Raising a lower bound with T1 and T2 operators, a few at a time: 4 electrons in 4 orbitals of dimethylzinc with its Zn–C3 bond stretched to 4.10 Å

Dimethylzinc (C₂H₆Zn, SMILES C[Zn]C, with its heavy atoms numbered from the left), with its Zn–C3 bond stretched from 2.04 to 4.10 Å. Bond lengths in Å: C1–Zn 2.04; C3–H9 1.09. We keep 4 electrons in 4 localized RHF/def2-SVP orbitals, and freeze the other 44. Filled in the mean field: 1 = σ(C3–H9), 2 = σ(Zn–C3). Empty: 3 = σ*(C1–Zn–C3), 4 = σ*(C3–H9).

Let a_p and b_p remove an up and a down electron from orbital p, and E_pq = a_p†a_q + b_p†b_q. Then H = Σ h_pq E_pq + ½ Σ (pq|rs) (E_pq E_rs − δ_qr E_ps) is defined by these rounded integrals, with h_pq = h_qp and (pq|rs) = (qp|rs) = (rs|pq). Any others are set to zero. That can drop small repulsion integrals, apart from their mean field, which we add to h. With that and the rounding, this H is only a model of the active space. Energies are in millihartree.
h11 = −1930, h22 = −1215, h33 = −731, h44 = −1065, h12 = −102, h13 = 17, h14 = −108, h23 = −325, h24 = −46, h34 = −14
(11|11) = 691, (11|22) = 319, (11|33) = 208, (11|44) = 629, (22|22) = 345, (22|33) = 246, (22|44) = 322, (33|33) = 286, (33|44) = 210, (44|44) = 626
(12|12) = 18, (13|13) = 10, (14|14) = 150, (23|23) = 93, (24|24) = 16, (34|34) = 9
(11|12) = 18, (11|13) = −20, (11|14) = −2, (11|23) = 126, (11|24) = 28, (11|34) = 5, (22|12) = 21, (22|13) = 8, (22|14) = 61, (22|23) = 84, (22|24) = 4, (22|34) = −2, (33|12) = 7, (33|13) = 7, (33|14) = 35, (44|12) = 14, (44|13) = −19, (44|14) = −4, (44|23) = 130, (44|24) = 20
(12|13) = 12, (12|14) = 13, (12|23) = 13, (12|24) = 12, (12|34) = 9, (13|14) = 6, (13|23) = −2, (13|24) = 7, (13|34) = 7, (14|23) = 38, (14|24) = −5, (14|34) = −10, (23|24) = 3, (23|34) = −2, (24|34) = 11

E₀ is the lowest energy of this finite-basis H for N↑ = 2 up and N↓ = 2 down electrons. Write u_p = a_p†a_p and d_p = b_p†b_p for the occupations. ⟨H⟩ is linear in the moments, the expectation values of normal-ordered products, which make up the reduced density matrices (RDMs). As H is real, we can take the state to be real, so that a product and its adjoint have the same moment. We also average every state over exchanging up and down, so that ⟨d1⟩ = ⟨u1⟩ and so on. Minimizing ⟨H⟩ over all values of the moments that meet a chosen set of necessary conditions is a semidefinite program, and gives a lower bound (the variational 2-RDM method, or bootstrap).

The N-representability conditions that we impose are:
- Sum rules: ⟨(N↑ − 2)X⟩ = ⟨(N↓ − 2)X⟩ = 0, where X is 1, a_p†a_q or b_p†b_q.
- The square O†O has ⟨O†O⟩ ≥ 0 for every real combination O of the operators in a chosen basis, so that their moment matrix ⟨A†B⟩ is positive semidefinite. It has a block for each way of changing N↑ and N↓, up to exchanging them: a†a (with b†b and 1), a†b, aa, ba, a†a†, a†b†, a and a†. Complete blocks give the P (pair), Q (hole pair) and G (particle–hole) conditions.

For a cubic operator O, the three-body terms cancel in the anticommutator {O†, O} = O†O + OO†, which we take as its square. So ⟨{O†, O}⟩ ≥ 0 is one more condition on the same moments (Erdahl). Cubic operators in the basis get blocks of their own, with entries ⟨{A†, B}⟩. The blocks are a†aa (with b†ba) and b†aa, which if complete give the T2 condition, and aaa and baa, which give T1.

This H is small enough to diagonalize, so we do that first. To make a trial state, we take the main kets of the exact lowest state, and optimize and round their amplitudes. This trial state, which we don't normalize, gives an upper bound. In its kets, pq creates the singlet pair a_p†b_q† + a_q†b_p†, and pp creates a_p†b_p†.
ψ = 1000|11 22⟩ − 206|11 33⟩ − 87|22 44⟩ − 61|11 23⟩ + 19|33 44⟩ − 17|12 33⟩ − 16|14 23⟩ + 11|12 34⟩ − 8|11 44⟩ − 6|14 33⟩ − 6|22 33⟩ − 5|11 24⟩ − 5|12 44⟩ − 5|22 34⟩ + 5|23 44⟩ + 4|14 22⟩ − 3|11 34⟩ + 3|13 44⟩ + 2|24 33⟩
Its energy is U ≈ −4049.767, and its correlation energy, counted from its first ket, is 36. The orbitals hold 1.98, 1.91, 0.09 and 0.02 electrons. By the gap we mean U minus the lower bound, and by a gain or loss a rise or fall of the lower bound. We also use E₀ to judge our progress and decide when to stop.

We start with every linear and quadratic operator in the basis. The bound is then −4050.690.

At each step we look for single operators or small groups that would rule out the current minimizer, and shortlist them, mainly by cheap estimates that use ψ. We try each candidate by solving again, and keep the one that raises the bound most per operator. Those that we show or work through are picked afterwards: the winner, and a sample that favours large gains and violations. Choices are made before rounding, and ties or very near ties are broken arbitrarily. Gains, losses and computed bounds follow from the rounded gaps, so a very small gain or loss shows as zero. Moments, matrix entries, weights and other diagnostics are each rounded from unrounded values, so they can disagree in the last digits, or show as zero when small. Numbers are computed in floating point unless they are called proved. Proved bounds are rounded outwards, and the windows between them come from the printed numbers, as do percentages. By the minimizer we mean the optimal moments, taken near their analytic centre if they aren't unique.

In tables, O combines the new operators, and perhaps some already in the basis, so that its square has a negative average at the minimizer.

Steps 1 to 3, showing only what we keep:
step | gap | add | O | ⟨{O†, O}⟩ | in ψ | gain
1 | 0.923 | b3†a4a2, b4†a4a1, b4†a3a2 | b4†a4a1 − 0.7 b4†a3a2 − 0.2 b3†a4a2 | −0.0016 | 0.00070 | 0.350
2 | 0.573 | b4†a3a1 | b4†a3a2 − 0.1 b4†a3a1 + 0.07 b3†a4a2 | −0.00012 | 0.00025 | 0.054
3 | 0.519 | b3†a4a3 | b3†a4a3 − b4†a4a1 + 0.4 b3†a4a2 | −0.00064 | 0.0010 | 0.030

The dual solution is a certificate: it writes ⟨H⟩ as the bound plus nonnegative terms, such as weighted squares. A term's slack is its value in ψ, so the slacks add up to the gap and show where the bound, or ψ, falls short. In a tight certificate, an operator's square can therefore have a large weight only if the operator nearly annihilates ψ. A certificate's split into squares isn't unique, so squares that we quote in different places can come from different splits.

Step 4. The gap is 0.489. We try 26 candidates.
Terms with most slack, taking at most one from each block: the square of a2†a3 + b2†b3 − 0.99 u3 + 1.84 + … with weight 89 has 0.11; the square of b4†a4a1 − 0.87 b4†a3a2 − 0.17 b3†a4a2 − 0.1 b3†a4a3 + … with weight 353 has 0.07; the square of a2†b2† + 0.94 a1†b1† + 0.8 a2†b3† + 0.8 a3†b2† + … with weight 19 has 0.036.
As a check, we then solve for each operator not yet in block b†aa, with these gains: b1†a2a1 → 0.004; b1†a3a1 → 0.021; b1†a4a1 → 0.002; b1†a3a2 → 0.032; b1†a4a2 → 0.026; b1†a4a3 → 0.009; b2†a2a1 → 0.018; b2†a3a1 → 0.005; b2†a4a1 → 0.010; b2†a3a2 → 0.009; b2†a4a2 → 0.004; b2†a4a3 → 0.008; b3†a2a1 → 0.002; b3†a3a1 → 0.003; b3†a4a1 → 0.017; b3†a3a2 → 0.001; b4†a2a1 → 0.021; b4†a4a2 → 0.001; b4†a4a3 → 0.004.
The best of these is also the best of our candidates. We keep b1†a3a2, which takes two electrons from σ(Zn–C3) and σ*(C1–Zn–C3) and puts one into σ(C3–H9). Since b1†a3a2 puts an electron into the nearly full σ(C3–H9), and its adjoint puts an electron into the nearly full σ(Zn–C3), both nearly annihilate ψ, and its square averages to only 0.0002 there. The new certificate has b1†a3a2 in the square of b1†a3a2 + 0.68 b4†a3a2 + 0.52 b3†a4a3 − 0.08 b4†a3a1 + …, with weight 76, and its cross terms with b1†a3a2 supply 12 of the coefficient 52 of ⟨a1†b1†b4a2⟩ in ⟨H⟩.

Step 5. The gap is 0.457. We try 25 candidates, and show 7.
Slack in each block or other part of the certificate, leaving out any that rounds to zero: a†a 0.224, a†b 0.042, aa 0.014, ba 0.032, a†a† 0.014, a†b† 0.044, b†aa 0.087.
(a) The minimizer has ⟨a2†b4†b2a4⟩ = −0.0009 (−0.0003 in ψ; coefficient 32 in ⟨H⟩, counting every term with this moment). For A = b2†a2a1, B = b4†a4a1 and C = b3†a2a1,
⟨{A†, A}⟩ = ⟨u2⟩ + ⟨u1u2⟩ − ⟨u1d2⟩ − ⟨u2d2⟩ = 0.0037
⟨{A†, B}⟩ = −⟨a2†b4†b2a4⟩ = 0.00091, ⟨{B†, B}⟩ = ⟨u4⟩ + ⟨u1u4⟩ − ⟨u1d4⟩ − ⟨u4d4⟩ = 0.0005
⟨{A†, C}⟩ = ⟨a2†a3⟩ − ⟨d1a2†a3⟩ − ⟨d2a2†a3⟩ = 0.0581, ⟨{B†, C}⟩ = −⟨a2†b4†b3a4⟩ = 0.001, ⟨{C†, C}⟩ = ⟨u3⟩ + ⟨u1u2⟩ − ⟨u1d3⟩ − ⟨u2d3⟩ = 0.94
So O = A − 0.8B − 0.06C has ⟨{O†, O}⟩ = −0.00093, against 0.00021 in ψ.
Adding b2†a2a1 and b3†a2a1 gains 0.030, and separately they gain 0.013 and 0.000.
(b) The minimizer has ⟨a2†b4†b2a4⟩ = −0.0009 (−0.0003 in ψ; coefficient 32 in ⟨H⟩). For A = b2†a2a1, B = b4†a4a1, C = b3†a3a1 and D = b3†a2a1,
⟨{A†, A}⟩ = ⟨u2⟩ + ⟨u1u2⟩ − ⟨u1d2⟩ − ⟨u2d2⟩ = 0.00373
⟨{A†, B}⟩ = −⟨a2†b4†b2a4⟩ = 0.00091, ⟨{B†, B}⟩ = ⟨u4⟩ + ⟨u1u4⟩ − ⟨u1d4⟩ − ⟨u4d4⟩ = 0.0005
⟨{A†, C}⟩ = −⟨a2†b3†b2a3⟩ = −0.0043, ⟨{B†, C}⟩ = −⟨a3†b4†b3a4⟩ = −0.0008, ⟨{C†, C}⟩ = ⟨u3⟩ + ⟨u1u3⟩ − ⟨u1d3⟩ − ⟨u3d3⟩ = 0.005
⟨{A†, D}⟩ = ⟨a2†a3⟩ − ⟨d1a2†a3⟩ − ⟨d2a2†a3⟩ = 0.0581, ⟨{B†, D}⟩ = −⟨a2†b4†b3a4⟩ = 0.0007, ⟨{C†, D}⟩ = ⟨u1a2†a3⟩ − ⟨d3a2†a3⟩ = −0.059, ⟨{D†, D}⟩ = ⟨u3⟩ + ⟨u1u2⟩ − ⟨u1d3⟩ − ⟨u2d3⟩ = 0.94
So O = A − 0.8B + 0.1C − 0.06D has ⟨{O†, O}⟩ = −0.00090, against 0.00018 in ψ.
Adding b2†a2a1, b3†a2a1 and b3†a3a1 gains 0.082, and separately they gain 0.013, 0.000 and 0.005.
Gains from other candidates: b1†a4a1 → 0.003; b1†a4a2 → 0.026; b3†a4a1 → 0.023; b4†a2a1 → 0.025; b4a2a1 and b2a4a1 → 0.008.
We keep b2†a2a1, b3†a2a1 and b3†a3a1. To see why b3†a3a1 and b3†a2a1 go together, note that b3†a3a1|11 23⟩ = b3†a2a1|11 22⟩. These kets have amplitudes −61 and 1000 in ψ, so they cancel in b3†a3a1 + 0.061 b3†a2a1. Its square averages to 0.0014 in ψ, against 0.0049 for b3†a3a1 alone. The new certificate has b3†a2a1 in the square of b3†a3a1 − 0.88 b2†a2a1 + 0.61 b3†a4a3 + 0.11 b3†a2a1 + …, with weight 84.

Step 6. The gap is 0.375. We try 23 candidates, and show 6.
The minimizer has ⟨a1†b3†b4a2⟩ = −0.0045 (−0.0029 in ψ; coefficient 36 in ⟨H⟩) and ⟨a2†b4†b3a3⟩ = 0.0023 (0.0012 in ψ; coefficient −8 in ⟨H⟩). For A = b4†a4a1, B = b2†a3a2, C = b3†a4a2 and D = b3†a2a1,
⟨{A†, A}⟩ = ⟨u4⟩ + ⟨u1u4⟩ − ⟨u1d4⟩ − ⟨u4d4⟩ = 0.000487
⟨{A†, B}⟩ = 0, ⟨{B†, B}⟩ = ⟨u2⟩ + ⟨u2u3⟩ − ⟨u2d2⟩ − ⟨u2d3⟩ = 0.00063
⟨{A†, C}⟩ = −⟨a1†b3†b4a2⟩ = 0.00454, ⟨{B†, C}⟩ = −⟨a2†b4†b3a3⟩ = −0.00232, ⟨{C†, C}⟩ = ⟨u3⟩ + ⟨u2u4⟩ − ⟨u2d3⟩ − ⟨u3d4⟩ = 0.0478
⟨{A†, D}⟩ = −⟨a2†b4†b3a4⟩ = 0.0005, ⟨{B†, D}⟩ = ⟨a1†b2†b3a3⟩ = 0.0163, ⟨{C†, D}⟩ = −⟨u2a1†a4⟩ + ⟨d3a1†a4⟩ = −0.003, ⟨{D†, D}⟩ = ⟨u3⟩ + ⟨u1u2⟩ − ⟨u1d3⟩ − ⟨u2d3⟩ = 0.94
So O = A − 0.7B − 0.13C + 0.01D has ⟨{O†, O}⟩ = −0.00012, against 0.00026 in ψ.
Adding b2†a3a2 gains 0.023.
Other candidates:
add | O | ⟨{O†, O}⟩ | in ψ | gain
b1†a2a1 | b1†a2a1 + 0.9 b2†a2a1 − 0.8 b4†a4a1 + 0.1 b4†a3a1 − 0.06 b3†a2a1 | −0.00035 | 0.00013 | 0.009
b1†a2a1, b3†a3a2 | b1†a2a1 + b3†a3a2 | −0.00073 | 0.00016 | 0.019
b2†a4a3 | b1†a3a2 + 0.8 b4†a4a1 + 0.6 b3†a4a3 − 0.2 b3†a4a2 + 0.06 b2†a4a3 − 0.06 b4†a3a1 | −0.00036 | 0.00030 | 0.047
b3†a4a1 | b3†a4a1 + 0.2 b2†a2a1 − 0.2 b3†a4a3 + 0.06 b4†a3a1 | −0.00022 | 0.00012 | 0.013
b3a4a1, b1a4a3 | b3a4a1 + b1a4a3 | −0.00073 | 0.00016 | 0.002
We keep b2†a4a3, which takes two electrons from σ*(C1–Zn–C3) and σ*(C3–H9) and puts one into σ(Zn–C3). Note that (b3†a4a2)†|11 33⟩ = −(b2†a4a3)†|11 22⟩. These kets have amplitudes −206 and 1000 in ψ, so they cancel in the adjoint of b3†a4a2 − 0.21 b2†a4a3. Its square averages to 0.0068 in ψ, against 0.047 for b3†a4a2 alone. The new certificate has b2†a4a3 in the square of b1†a3a2 + 0.85 b4†a4a1 − 0.56 b4†a3a2 − 0.38 b3†a4a2 + 0.06 b2†a4a3 + …, with weight 109, and its cross terms with b2†a4a3 supply 14 of the coefficient 48 of ⟨a1†b4†b2a2⟩ in ⟨H⟩.

Step 7. The gap is 0.328. We try 23 candidates, and show 9.
Terms with most slack: the square of u3 + d3 − 0.91 a1†a4 − 1.9 + … with weight 97 has 0.07; the square of b4†a4a1 − 0.86 b4†a3a2 − 0.21 b3†a4a2 + 0.1 b1†a3a2 + … with weight 348 has 0.05; the square of a1†b2† + a2†b1† + 0.54 a2†b2† + 0.41 a1†b1† + … with weight 25 has 0.017.
For A = b4†a4a1, B = b2†a2a1, C = b1†a3a1 and D = b3†a2a1,
⟨{A†, A}⟩ = ⟨u4⟩ + ⟨u1u4⟩ − ⟨u1d4⟩ − ⟨u4d4⟩ = 0.00049
⟨{A†, B}⟩ = −⟨a2†b4†b2a4⟩ = 0.000457, ⟨{B†, B}⟩ = ⟨u2⟩ + ⟨u1u2⟩ − ⟨u1d2⟩ − ⟨u2d2⟩ = 0.00411
⟨{A†, C}⟩ = −⟨a1†b4†b3a4⟩ = −0.00038, ⟨{B†, C}⟩ = −⟨a1†b2†b3a2⟩ = −0.00062, ⟨{C†, C}⟩ = ⟨u1⟩ + ⟨u1u3⟩ − ⟨u1d1⟩ − ⟨u1d3⟩ = 0.00162
⟨{A†, D}⟩ = −⟨a2†b4†b3a4⟩ = 0.0004, ⟨{B†, D}⟩ = ⟨a2†a3⟩ − ⟨d1a2†a3⟩ − ⟨d2a2†a3⟩ = 0.0574, ⟨{C†, D}⟩ = −⟨a1†b2†b3a3⟩ = −0.0165, ⟨{D†, D}⟩ = ⟨u3⟩ + ⟨u1u2⟩ − ⟨u1d3⟩ − ⟨u2d3⟩ = 0.942
So O = A − 0.9B + 0.5C + 0.06D has ⟨{O†, O}⟩ = −0.00017, against 0.00018 in ψ.
Adding b1†a3a1 gains 0.024.
Other candidates:
add | O | ⟨{O†, O}⟩ | in ψ | gain
b1†a4a3 | b4†a3a2 + 0.33 b4†a4a1 − 0.1 b3†a4a3 − 0.1 b4†a3a1 − 0.02 b1†a4a3 | −0.000081 | 0.000053 | 0.029
b2†a3a1 | b3†a3a1 − 0.6 b2†a2a1 + 0.4 b3†a4a2 + 0.2 b2†a3a1 + 0.06 b3†a2a1 − 0.05 b2†a4a3 | −0.00011 | 0.00025 | 0.008
b2†a4a2 | b2†a2a1 − b3†a3a1 + 0.9 b2†a4a2 − 0.5 b3†a4a2 − 0.1 b3†a2a1 | −0.00028 | 0.00066 | 0.013
b3†a4a1 | b3†a4a1 + 0.2 b2†a2a1 + 0.05 b4†a3a1 + 0.01 b2†a4a3 | −0.00015 | 0.00013 | 0.020
b3†a3a2 | b3†a3a2 − 0.9 b3†a3a1 − 0.4 b3†a4a2 − 0.1 b4†a3a1 + 0.06 b2†a4a3 − 0.06 b3†a2a1 | −0.00049 | 0.00022 | 0.012
b4†a2a1 | b4†a4a1 − 0.5 b2†a2a1 + 0.3 b3†a3a1 + 0.05 b3†a2a1 + 0.01 b4†a2a1 | −0.00011 | 0.000085 | 0.035
b4†a4a3 | b4†a4a1 + 0.7 b4†a4a3 − 0.6 b2†a2a1 + 0.04 b3†a2a1 | −0.00011 | 0.00015 | 0.004
b3a2a1, b4a2a1, b2a4a1 | b4a2a1 + b2a4a1 − 0.4 b3a2a1 | −0.00044 | 0.00054 | 0.009
We keep b4†a2a1, which takes two electrons from σ(C3–H9) and σ(Zn–C3) and puts one into σ*(C3–H9).

Step 8. The gap is 0.293. We try 23 candidates, and show 9.
The minimizer has ⟨u3a1†a2⟩ = 0.0038 (0.0032 in ψ; coefficient 36 in ⟨H⟩) and ⟨u3d3⟩ = 0.0415 (0.0410 in ψ). For A = b3†a3a1, B = b3†a3a2, C = b2†a3a1 and D = b3†a4a2,
⟨{A†, A}⟩ = ⟨u3⟩ + ⟨u1u3⟩ − ⟨u1d3⟩ − ⟨u3d3⟩ = 0.00519
⟨{A†, B}⟩ = ⟨u3a1†a2⟩ − ⟨d3a1†a2⟩ = 0.000453, ⟨{B†, B}⟩ = ⟨u3⟩ + ⟨u2u3⟩ − ⟨u2d3⟩ − ⟨u3d3⟩ = 0.00057
⟨{A†, C}⟩ = ⟨a2†a3⟩ − ⟨d1a2†a3⟩ − ⟨d3a2†a3⟩ = −0.01321, ⟨{B†, C}⟩ = −⟨a1†b3†b2a2⟩ = 0.00020, ⟨{C†, C}⟩ = ⟨u2⟩ + ⟨u1u3⟩ − ⟨u1d2⟩ − ⟨u2d3⟩ = 0.0478
⟨{A†, D}⟩ = ⟨a1†a3†a4a2⟩ = −0.00769, ⟨{B†, D}⟩ = ⟨u2a3†a4⟩ − ⟨d3a3†a4⟩ = 0.00005, ⟨{C†, D}⟩ = 0, ⟨{D†, D}⟩ = ⟨u3⟩ + ⟨u2u4⟩ − ⟨u2d3⟩ − ⟨u3d4⟩ = 0.0479
So O = A − 0.8B + 0.3C + 0.16D has ⟨{O†, O}⟩ = −0.00014, against 0.00076 in ψ.
Adding b2†a3a1 and b3†a3a2 gains 0.034, and separately they gain 0.005 and 0.006.
Other candidates:
add | O | ⟨{O†, O}⟩ | in ψ | gain
b1†a2a1 | b1†a2a1 + 0.9 b2†a2a1 + 0.42 b3†a3a1 + 0.1 b4†a3a1 − 0.02 b3†a2a1 | −0.00014 | 0.00020 | 0.006
b1†a4a1 | b1†a4a1 − b3†a4a3 − 0.06 b2†a4a3 | −0.00021 | 0.00038 | 0.016
b1†a4a3 | b4†a3a2 + 0.4 b4†a4a1 − 0.1 b4†a3a1 − 0.02 b1†a4a3 | −0.00011 | 0.000054 | 0.037
b2†a4a1 | b2†a4a1 − b3†a3a1 + 0.6 b2†a2a1 − 0.5 b3†a4a2 − 0.1 b3†a2a1 + 0.07 b2†a4a3 | −0.00042 | 0.00039 | 0.003
b2†a4a2 | b2†a2a1 − 0.9 b3†a3a1 + 0.8 b2†a4a2 − 0.46 b3†a4a2 − 0.1 b3†a2a1 | −0.00025 | 0.00055 | 0.017
b3†a4a1 | b3†a4a1 + 0.5 b4†a4a1 − 0.14 b3†a4a2 + 0.04 b2†a4a3 + 0.04 b4†a3a1 | −0.00021 | 0.00011 | 0.015
b3†a3a2 | b3†a3a2 − 0.9 b3†a3a1 − 0.4 b3†a4a2 − 0.1 b4†a3a1 + 0.06 b2†a4a3 − 0.06 b3†a2a1 | −0.00044 | 0.00022 | 0.006
b4a2a1, b1a3a1, b4a3a1 | b4a2a1 + 0.6 b4a3a1 − 0.1 b1a3a1 | −0.00063 | 0.00026 | 0.010
We keep b1†a4a3, which takes two electrons from σ*(C1–Zn–C3) and σ*(C3–H9) and puts one into σ(C3–H9).

Step 9. The gap is 0.256. We try 23 candidates, and show 12.
Slack by part: a†a 0.152, a†b 0.022, aa 0.005, ba 0.020, a†a† 0.005, a†b† 0.020, b†aa 0.032.
(a) The minimizer has ⟨a1†a3⟩ = 0.0022 (−0.0010 in ψ; coefficient 68 in ⟨H⟩). For A = b1†a3a2, B = b3†a3a2 and C = b3†a4a3,
⟨{A†, A}⟩ = ⟨u1⟩ − ⟨u1d2⟩ − ⟨u1d3⟩ + ⟨u2u3⟩ = 0.00020
⟨{A†, B}⟩ = ⟨a1†a3⟩ − ⟨d2a1†a3⟩ − ⟨d3a1†a3⟩ = 0.00038, ⟨{B†, B}⟩ = ⟨u3⟩ + ⟨u2u3⟩ − ⟨u2d3⟩ − ⟨u3d3⟩ = 0.00052
⟨{A†, C}⟩ = ⟨a1†b4†b2a3⟩ = −0.00031, ⟨{B†, C}⟩ = −⟨u3a2†a4⟩ + ⟨d3a2†a4⟩ = 0.0002, ⟨{C†, C}⟩ = ⟨u3⟩ + ⟨u3u4⟩ − ⟨u3d3⟩ − ⟨u3d4⟩ = 0.004
So O = A − 0.7B + 0.1C has ⟨{O†, O}⟩ = −0.00013, against 0.00018 in ψ.
Adding b3†a3a2 gains 0.016.
(b) The minimizer has ⟨d4a2†a3⟩ = −0.0010 (−0.0003 in ψ; coefficient 520 in ⟨H⟩) and ⟨a2†b4†b3a4⟩ = −0.00035 (−0.00010 in ψ; coefficient 44 in ⟨H⟩). For A = b4†a4a3, B = b2†a3a2, C = b3†a3a2 and D = b4†a4a2,
⟨{A†, A}⟩ = ⟨u4⟩ + ⟨u3u4⟩ − ⟨u3d4⟩ − ⟨u4d4⟩ = 0.00037
⟨{A†, B}⟩ = ⟨a2†b4†b2a4⟩ = −0.00035, ⟨{B†, B}⟩ = ⟨u2⟩ + ⟨u2u3⟩ − ⟨u2d2⟩ − ⟨u2d3⟩ = 0.00049
⟨{A†, C}⟩ = ⟨a2†b4†b3a4⟩ = −0.00035, ⟨{B†, C}⟩ = ⟨a2†a3⟩ − ⟨d2a2†a3⟩ − ⟨d3a2†a3⟩ = −0.00036, ⟨{C†, C}⟩ = ⟨u3⟩ + ⟨u2u3⟩ − ⟨u2d3⟩ − ⟨u3d3⟩ = 0.0005
⟨{A†, D}⟩ = ⟨u4a2†a3⟩ − ⟨d4a2†a3⟩ = 0.00073, ⟨{B†, D}⟩ = −⟨a2†b4†b3a4⟩ = 0.00035, ⟨{C†, D}⟩ = −⟨a3†b4†b3a4⟩ = −0.0007, ⟨{D†, D}⟩ = ⟨u4⟩ + ⟨u2u4⟩ − ⟨u2d4⟩ − ⟨u4d4⟩ = 0.0016
So O = A + 0.8B + 0.4C − 0.4D has ⟨{O†, O}⟩ = −0.00063, against 0.00066 in ψ.
Adding b2†a3a2, b3†a3a2, b4†a4a2 and b4†a4a3 gains 0.129.
Gains from other candidates: b1†a3a1 → 0.012; b1†a4a1 → 0.014; b2†a3a1 → 0.016; b2†a3a1 and b3†a3a2 → 0.049; b3†a4a1 → 0.024; b4†a4a2 → 0.014; b4†a4a2 and b4†a4a3 → 0.047; b3a2a1, b4a2a1, b4a3a1 and b2a4a1 → 0.015; b4a2a1, b1a4a1, b2a4a1 and b3a4a1 → 0.013; b4a2a1 and b1a4a2 → 0.003.
We keep b2†a3a2, b3†a3a2, b4†a4a2 and b4†a4a3.

Step 10. The gap is 0.127. We try 20 candidates.
Terms with most slack: the square of a1†a4 + b1†b4 + 0.16 a2†a3 + 0.19 + … with weight 398 has 0.054; the square of b4†a3a2 − 0.57 b4†a4a2 + 0.4 b4†a4a1 − 0.38 b2†a2a1 + … with weight 319 has 0.016; the square of a2†b3 + 0.36 a1†b4 + 0.33 a2†b4 − 0.27 a2†b2 + … with weight 115 has 0.011.
As a check, we then solve for each operator not yet in block b†aa, with these gains: b1†a2a1 → 0.012; b1†a3a1 → 0.028; b1†a4a1 → 0.013; b1†a4a2 → 0.033; b2†a3a1 → 0.027; b2†a4a1 → 0.008; b2†a4a2 → 0.019; b3†a4a1 → 0.020.
The best of these is also the best of our candidates. We keep b1†a4a2, which takes two electrons from σ(Zn–C3) and σ*(C3–H9) and puts one into σ(C3–H9). The new certificate has b1†a4a2 in the square of b4†a4a3 − 0.79 b2†a3a2 − 0.72 b4†a4a2 − 0.27 b3†a3a2 + 0.15 b1†a4a2 + …, with weight 163, and its cross terms with b1†a4a2 supply 13 of the coefficient 28 of ⟨a1†b3†b4a3⟩ in ⟨H⟩.

Step 11. The gap is 0.094. We try 16 candidates, and show 6.
Slack by part: a†a 0.054, a†b 0.006, aa 0.001, ba 0.006, a†a† 0.001, a†b† 0.010, b†aa 0.016.
Terms with most slack: the square of a1†a4 + b1†b4 + 0.28 a2†a3 + 0.28 b2†b3 + … with weight 254 has 0.047; the square of b4†a3a2 + 0.14 b2†a3a2 − 0.1 b1†a3a2 − 0.08 b2†a2a1 + … with weight 738 has 0.011.
add | O | ⟨{O†, O}⟩ | in ψ | gain
b1†a2a1 | b3†a3a2 + 0.8 b1†a2a1 | −0.00019 | 0.00010 | 0.007
b1†a4a1 | b1†a4a1 − 0.8 b3†a4a3 + 0.1 b1†a4a2 − 0.05 b2†a4a3 + 0.01 b4†a2a1 | −0.00027 | 0.00010 | 0.009
b2†a3a1 | (no short one found with round coefficients and a sizeable violation) | – | – | 0.013
b3†a4a1 | b4†a4a3 − 0.5 b3†a4a1 + 0.4 b3†a3a2 + 0.07 b1†a4a2 − 0.01 b4†a2a1 | −0.000045 | 0.000025 | 0.005
b3a4a1, b3a3a2, b1a4a3 | b3a4a1 + 0.8 b1a4a3 − 0.2 b3a3a2 | −0.00023 | 0.000080 | 0.001
b3a4a1, b1a4a3 | b3a4a1 + 0.8 b1a4a3 | −0.00019 | 0.00010 | 0.001
We keep b2†a3a1, which takes two electrons from σ(C3–H9) and σ*(C1–Zn–C3) and puts one into σ(Zn–C3). The new certificate has b2†a3a1 in the square of b4†a4a3 + 0.92 b4†a4a2 + 0.81 b2†a2a1 + 0.43 b3†a3a2 − 0.15 b2†a3a1 + …, with weight 195, and its cross terms with b2†a3a1 supply 25 of the coefficient 52 of ⟨a1†b3†b2a2⟩ in ⟨H⟩.

Step 12. The gap is 0.081. We try 12 candidates, and show 7.
(a) The minimizer has ⟨u3⟩ = 0.04592 (0.04560 in ψ) and ⟨a1†b3†b1a3⟩ = −0.00062 (−0.00032 in ψ; coefficient 20 in ⟨H⟩). For A = b3a4a1, B = b1a4a3 and C = b3a4a3,
⟨{A†, A}⟩ = 1 − ⟨u1⟩ − ⟨u3⟩ − ⟨u4⟩ + ⟨u1u4⟩ + ⟨u1d3⟩ + ⟨u3d4⟩ = 0.00030
⟨{A†, B}⟩ = ⟨a1†b3†b1a3⟩ = −0.00062, ⟨{B†, B}⟩ = 1 − ⟨u1⟩ − ⟨u3⟩ − ⟨u4⟩ + ⟨u1d3⟩ + ⟨u1d4⟩ + ⟨u3u4⟩ = 0.00056
⟨{A†, C}⟩ = −⟨a1†a3⟩ + ⟨u4a1†a3⟩ + ⟨d3a1†a3⟩ = −0.003, ⟨{B†, C}⟩ = −⟨a1†a3⟩ + ⟨d3a1†a3⟩ + ⟨d4a1†a3⟩ = −0.003, ⟨{C†, C}⟩ = 1 − 2⟨u3⟩ − ⟨u4⟩ + ⟨u3u4⟩ + ⟨u3d3⟩ + ⟨u3d4⟩ = 0.94
So O = A + 0.8B + 0.01C has ⟨{O†, O}⟩ = −0.00035, against 0.00019 in ψ.
Adding b3a4a1, b1a4a3 and b3a4a3 gains 0.002, though none of them helps alone.
(b) The minimizer has ⟨a1†b3†b1a3⟩ = −0.00062 (−0.00032 in ψ; coefficient 20 in ⟨H⟩) and ⟨u3d3⟩ = 0.04121 (0.04099 in ψ). For A = b1†a4a1, B = b3†a4a3, C = b1†a4a2 and D = b2†a4a3,
⟨{A†, A}⟩ = ⟨u1⟩ + ⟨u1u4⟩ − ⟨u1d1⟩ − ⟨u1d4⟩ = 0.00059
⟨{A†, B}⟩ = −⟨a1†b3†b1a3⟩ = 0.00062, ⟨{B†, B}⟩ = ⟨u3⟩ + ⟨u3u4⟩ − ⟨u3d3⟩ − ⟨u3d4⟩ = 0.00408
⟨{A†, C}⟩ = −⟨d1a1†a2⟩ + ⟨u4a1†a2⟩ = −0.0033, ⟨{B†, C}⟩ = −⟨a1†b3†b2a3⟩ = 0.0002, ⟨{C†, C}⟩ = ⟨u1⟩ − ⟨u1d2⟩ − ⟨u1d4⟩ + ⟨u2u4⟩ = 0.051
⟨{A†, D}⟩ = −⟨a1†b2†b1a3⟩ = 0, ⟨{B†, D}⟩ = ⟨a2†a3⟩ − ⟨d3a2†a3⟩ − ⟨d4a2†a3⟩ = −0.0579, ⟨{C†, D}⟩ = −⟨a1†b3†b2a2⟩ = 0.000, ⟨{D†, D}⟩ = ⟨u2⟩ − ⟨u2d3⟩ − ⟨u2d4⟩ + ⟨u3u4⟩ = 0.942
So O = A − 0.9B + 0.07C − 0.06D has ⟨{O†, O}⟩ = −0.00032, against 0.00022 in ψ.
Adding b1†a4a1 gains 0.009.
Gains from other candidates: b1†a2a1 → 0.007; b2†a4a1 → 0.001; b3†a4a1 → 0.002; b1a3a1, b3a4a1 and b1a4a3 → 0.002; b3a4a1 and b1a4a3 → 0.002.
We keep b1†a4a1, which takes two electrons from σ(C3–H9) and σ*(C3–H9) and puts one into σ(C3–H9).

With 19 operators added, the bound is −4049.839 and the gap is 0.072. We stop here, because little is left to gain in this way.

Gains from completing one block: a†aa → 0.055; b†aa → 0.010; aaa → 0.000; baa → 0.010.
Completing every cubic block would leave a gap of 0.017.

To see which of the first 11 choices still matter, we take each out of the final basis in turn:
operators | gain when added | loss if removed now
b3†a4a2, b4†a4a1, b4†a3a2 | 0.350 | 0.104
b4†a3a1 | 0.054 | 0.040
b3†a4a3 | 0.030 | 0.011
b1†a3a2 | 0.032 | 0.025
b2†a2a1, b3†a2a1, b3†a3a1 | 0.082 | 0.078
b2†a4a3 | 0.047 | 0.007
b4†a2a1 | 0.035 | 0.021
b1†a4a3 | 0.037 | 0.031
b2†a3a2, b3†a3a2, b4†a4a2, b4†a4a3 | 0.129 | 0.145
b1†a4a2 | 0.033 | 0.011
b2†a3a1 | 0.013 | 0.013

The sum-of-squares certificate for the conditions that we chose, rounded to rational numbers and verified in exact arithmetic, proves E₀ ≥ −4049.839. These are some of its main squares:
weight | operator | slack
341 | a1†a4 + 0.43 b1†b4 + 0.2 a2†a3 + 0.17 b2†b3 + … | 0.029
340 | b3a3 + 0.19 b2a2 − 0.13 b3a2 − 0.13 b2a3 + … | 0.002
555 | b4†a3a2 − 0.36 b1†a3a2 − 0.2 b1†a4a1 − 0.16 b4†a4a1 + … | 0.008
541 | b4†a4a2 + 0.52 b2†a2a1 − 0.26 b3†a3a1 − 0.14 b3†a3a2 + … | 0.001
401 | b4†a4a3 − 0.7 b1†a3a2 + 0.23 b2†a2a1 − 0.15 b3†a4a3 + … | 0.0003
246 | b3†a3a2 − 0.51 b4†a4a1 + 0.49 b1†a4a1 + 0.46 b2†a3a2 + … | 0.003
Since b4†a3a2 takes an electron from the nearly empty σ*(C1–Zn–C3), and its adjoint takes an electron from the nearly empty σ*(C3–H9), both nearly annihilate ψ, and its square averages to only 0.0004 there.

With the trial state, we have proved −4049.839 ≤ E₀ ≤ −4049.766, a window of 0.073, or 0.20% of ψ's correlation energy. Our earlier diagonalization gave E₀ ≈ −4049.783, so the lower bound is off by 0.056 and the upper by 0.017.